Two strictly correlated electrons in a nanocrystal of 8 cubes

In continuous space, the density ρ is constant on unit cubes, listed with their lowest corners: A (1,1,0) 0.4, B (0,2,0) 0.35, C (0,0,1) 0.15, D (0,1,1) 0.2, E (1,1,1) 0.25, F (0,2,1) 0.25, G (0,3,1) 0.3, H (0,3,2) 0.1. Pairs at distance d repel with w = 1/d. V is the least mean repulsion of any plan, a joint distribution of the 2 positions with density ρ.

Bounds on V are rounded outwards (lower ones down, upper ones up). Gaps come from the printed numbers.

With ∫rρ = (1.65, 4.25, 2.35) and ∫r²ρ = 16.30, the mean d² of a pair is at most about 2(16.30 − 26.31/2) = 6.29, which would need a fixed centre of mass. As w is falling and convex in d², V ≥ 0.398.

A plan on cell centres becomes a continuous one, with the same distances, when all particles slide together across their cells. This one gives V ≤ 0.503:
probability | cells | d² | repulsion, rounded
0.25 | AF | 3 | 0.577
0.05 | AG | 6 | 0.408
0.1 | AH | 9 | 0.333
0.15 | BC | 5 | 0.447
0.2 | BE | 3 | 0.577
0.2 | DG | 4 | 0.500
0.05 | EG | 5 | 0.447

For a lower bound, take any plan and round each coordinate up or down at random, independently and without bias, to a mesh of spacing h. That adds a variance of h²/6 on average, so if w″ ≤ κ the repulsion rises by at most κh²/6 for each pair and axis, or κh²/2 in all. Lowering 1/d to (3c² − d²)/(2c³) for d < c makes κ = 2/c³. Whatever the plan, each cell's weight goes equally to its corners, giving node occupations m. So for any potential u on the nodes, the rounded plan costs at least the mesh bound, Σmu + min(repulsion − Σu), minimized over all their configurations. For h = 1 and c = 2.5, with an optimal u rounded:
y = 1, z = 0, x = 1, 2: m = 0.05, 0.05; u = 0.095, 0.062
y = 2, z = 0, x = 0, 1, 2: m = 0.04375, 0.09375, 0.05; u = 0.149, 0.181, 0.095
y = 3, z = 0, x = 0, 1: m = 0.04375, 0.04375; u = 0.117, 0.138
y = 0, z = 1, x = 0, 1: m = 0.01875, 0.01875; u = 0.037, 0.054
y = 1, z = 1, x = 0, 1, 2: m = 0.04375, 0.125, 0.08125; u = 0.149, 0.164, 0.107
y = 2, z = 1, x = 0, 1, 2: m = 0.1, 0.18125, 0.08125; u = 0.235, 0.267, 0.171
y = 3, z = 1, x = 0, 1: m = 0.1125, 0.1125; u = 0.18, 0.212
y = 4, z = 1, x = 0, 1: m = 0.0375, 0.0375; u = 0.086, 0.1
y = 0, z = 2, x = 0, 1: m = 0.01875, 0.01875; u = 0.023, 0.037
y = 1, z = 2, x = 0, 1, 2: m = 0.04375, 0.075, 0.03125; u = 0.129, 0.149, 0.086
y = 2, z = 2, x = 0, 1, 2: m = 0.05625, 0.0875, 0.03125; u = 0.192, 0.224, 0.138
y = 3, z = 2, x = 0, 1: m = 0.08125, 0.08125; u = 0.16, 0.192
y = 4, z = 2, x = 0, 1: m = 0.05, 0.05; u = 0.071, 0.086
y = 3, z = 3, x = 0, 1: m = 0.0125, 0.0125; u = 0.054, 0.068
y = 4, z = 3, x = 0, 1: m = 0.0125, 0.0125; u = 0, 0.02
Rounded down, Σmu is 0.3150 and the minimum is 0.066, with particles at (0, 2, 1) and (1, 2, 1).

Finer meshes, with upper bounds from sliding plans across cells of side h (the best of which stands for V in gap/V), give
h | nodes | c | mesh bound | κh²/2, rounded up | V ≥ | V ≤ | gap/V | time
1 | 35 | 2.5 | 0.381 | 0.064 | 0.317 | 0.503 | 42% | 0.02 s
1/2 | 151 | 2.3 | 0.417 | 0.021 | 0.396 | 0.454 | 13% | 0.05 s
1/3 | 397 | 2.2 | 0.4265 | 0.0105 | 0.4160 | 0.4452 | 6.6% | 0.2 s
1/4 | 821 | 2.1 | 0.4312 | 0.0068 | 0.4244 | 0.4415 | 3.9% | 0.9 s

Averages over the finest plan (uncertified):
one electron in | its partner's position | distance
A, around (1.5, 1.5, 0.5) | (0.4, 2.8, 1.7) | 2.3
B, around (0.5, 2.5, 0.5) | (1.1, 1.5, 1.8) | 2.2
C, around (0.5, 0.5, 1.5) | (0.8, 2.7, 1.0) | 2.4
D, around (0.5, 1.5, 1.5) | (0.9, 3.0, 0.8) | 2.2
E, around (1.5, 1.5, 1.5) | (0.3, 2.8, 0.8) | 2.2
F, around (0.5, 2.5, 1.5) | (1.4, 1.2, 0.6) | 2.2
G, around (0.5, 3.5, 1.5) | (1.1, 1.4, 1.0) | 2.4
H, around (0.5, 3.5, 2.5) | (1.0, 1.9, 0.7) | 2.6